⁸¹Ga in the f5/2–p3/2–p1/2–g9/2 shell model with a surface delta force, spin 5/2

⁸¹Ga is modelled as three protons outside an inert ⁷⁸Ni core, in the finite basis of the orbits 0f5/2, 1p3/2, 1p1/2 and 0g9/2 at ε = 0, 1.1, 2.5 and 4 MeV. They interact only through the surface delta force −4πA δ(Ω₁₂), with all radial integrals set to 1 and A = 0.2 MeV. Bound E, the lowest of the 26 levels with spin I = 5/2 and either parity.

Bounds are rounded outwards (lower ones down, upper ones up). Gaps come from the printed numbers.

Some diagonal elements of the interaction V, in MeV:
f5/2–f5/2, J = 0, 2, 4: −0.60, −0.14, −0.06
f5/2–p3/2, J = 1…4: 0, −0.07, 0, −0.23
f5/2–p1/2, J = 2, 3: −0.24, 0
p3/2–p3/2, J = 0, 2: −0.40, −0.08
p3/2–p1/2, J = 1, 2: 0, −0.16
p1/2–p1/2, J = 0: −0.20
Between J = 0 pairs in f5/2, p3/2, p1/2, g9/2, V ≈ [−0.60, −0.49, −0.35, −0.77; −0.49, −0.40, −0.28, −0.63; −0.35, −0.28, −0.20, −0.45; −0.77, −0.63, −0.45, −1.00].

Average over all determinants of (f5/2)³. Pair counts times means of the unrounded V are 3·(−0.120) for f5/2–f5/2. With Σε = 0, this centroid, taken without regard to spin, is −0.36.

H is the sum over 3 pairs of V + (ε₁ + ε₂)/2, whose lowest eigenvalues are at least −1.068 (J = 0⁺), −0.246 (J = 2⁺), −0.094 (J = 4⁺) and 0.347 (J = 4⁺). So E ≥ 3·(−1.068) ≥ −3.21. By Sasaki's bound one pair state holds at most (3 − 1)/2 = one pair, so filling the multiplets gives E ≥ 1·(−1.068) + 2·(−0.246) ≥ −1.56.

Minimizing ⟨H⟩ over two-body density matrices that obey necessary conditions gives a lower bound. Coupled to good angular momentum, the matrix has 65 entries, with ⟨I²⟩ = 35/4 (which fixes the spin only on average). D, Q and G require ⟨O†O⟩ ≥ 0 for O = aa, a†a† and a†a, and T1 and T2 require ⟨O†O + OO†⟩ ≥ 0 for a†a†a† and a†a†a, in blocks labelled by the rank and parity of O. Where a row's optimum clearly violates a block not yet imposed, one is named.
conditions | blocks, largest size | E ≥ | gap | violated eigenvalue | time
D | 13, 6 | −1.525 | 34% | G(3⁺): −0.14 | 30 ms
DQ | 26, 6 | −1.525 | 34% | G(3⁺): −0.14 | 30 ms
DG | 29, 9 | −1.015 | 10% | T2(1/2⁻): −0.11 | 50 ms
DQG | 42, 9 | −1.015 | 10% | T2(1/2⁻): −0.11 | 60 ms
+T1 | 63, 16 | −0.943 | 7.0% | T2(1/2⁻): −0.017 | 0.1 s
+T2 | 88, 50 | −0.876 | 4.0% | – | 0.9 s
From above, diagonalization in the better parity sector (64 states, 10 ms) gives −0.788. So −0.876 ≤ E ≤ −0.788 MeV, with the lower bound from the +T2 row, whose own certificate isn't printed. Gaps to that upper bound are shares of 2.20 MeV, the depth of V's lowest eigenvalue.

In the trial state, the DQG certificate's squares make up its gap of 0.227 MeV (G 93%, D 7%). Of its 16 G blocks, these matter most. Listed, from unrounded values, are the lowest eigenvalue at the DQ optimum, the MeV lost if the block is dropped, its squares' value in the trial state, and the main transitions in its leading square.
block | eigenvalue | loss | value | transitions
(3⁺) | −0.14 | 0.16 | 0.17 | 87% g9/2→g9/2, 7% f5/2→f5/2
(1⁺) | −0.11 | 0.10 | 0.03 | 89% g9/2→g9/2, 4% p1/2→p3/2
(2⁻) | −0.004 | 0.011 | 0.01 | 99% g9/2→f5/2

The orbits' occupations (uncertified), and the number of pairs in the fullest J = 0 state:
optimum | f5/2 | p3/2 | p1/2 | g9/2 | pairs
DQ | 2.59 | 0.32 | 0.04 | 0.06 | 1.30
DQG | 2.79 | 0.15 | 0.02 | 0.04 | 1.00
+T1 | 2.69 | 0.24 | 0.03 | 0.05 | 0.90
+T2 | 2.76 | 0.18 | 0.02 | 0.03 | 0.80
diagonalization | 2.89 | 0.08 | 0.01 | 0.02 | 0.68

With ⟨H⟩ ≤ −0.78 added, the last rung proves that the lowest state has, on average, 2.47 to 2.97 nucleons in f5/2, 0.01 to 0.46 in p3/2, 0.00 to 0.11 in p1/2 and 0.00 to 0.15 in g9/2.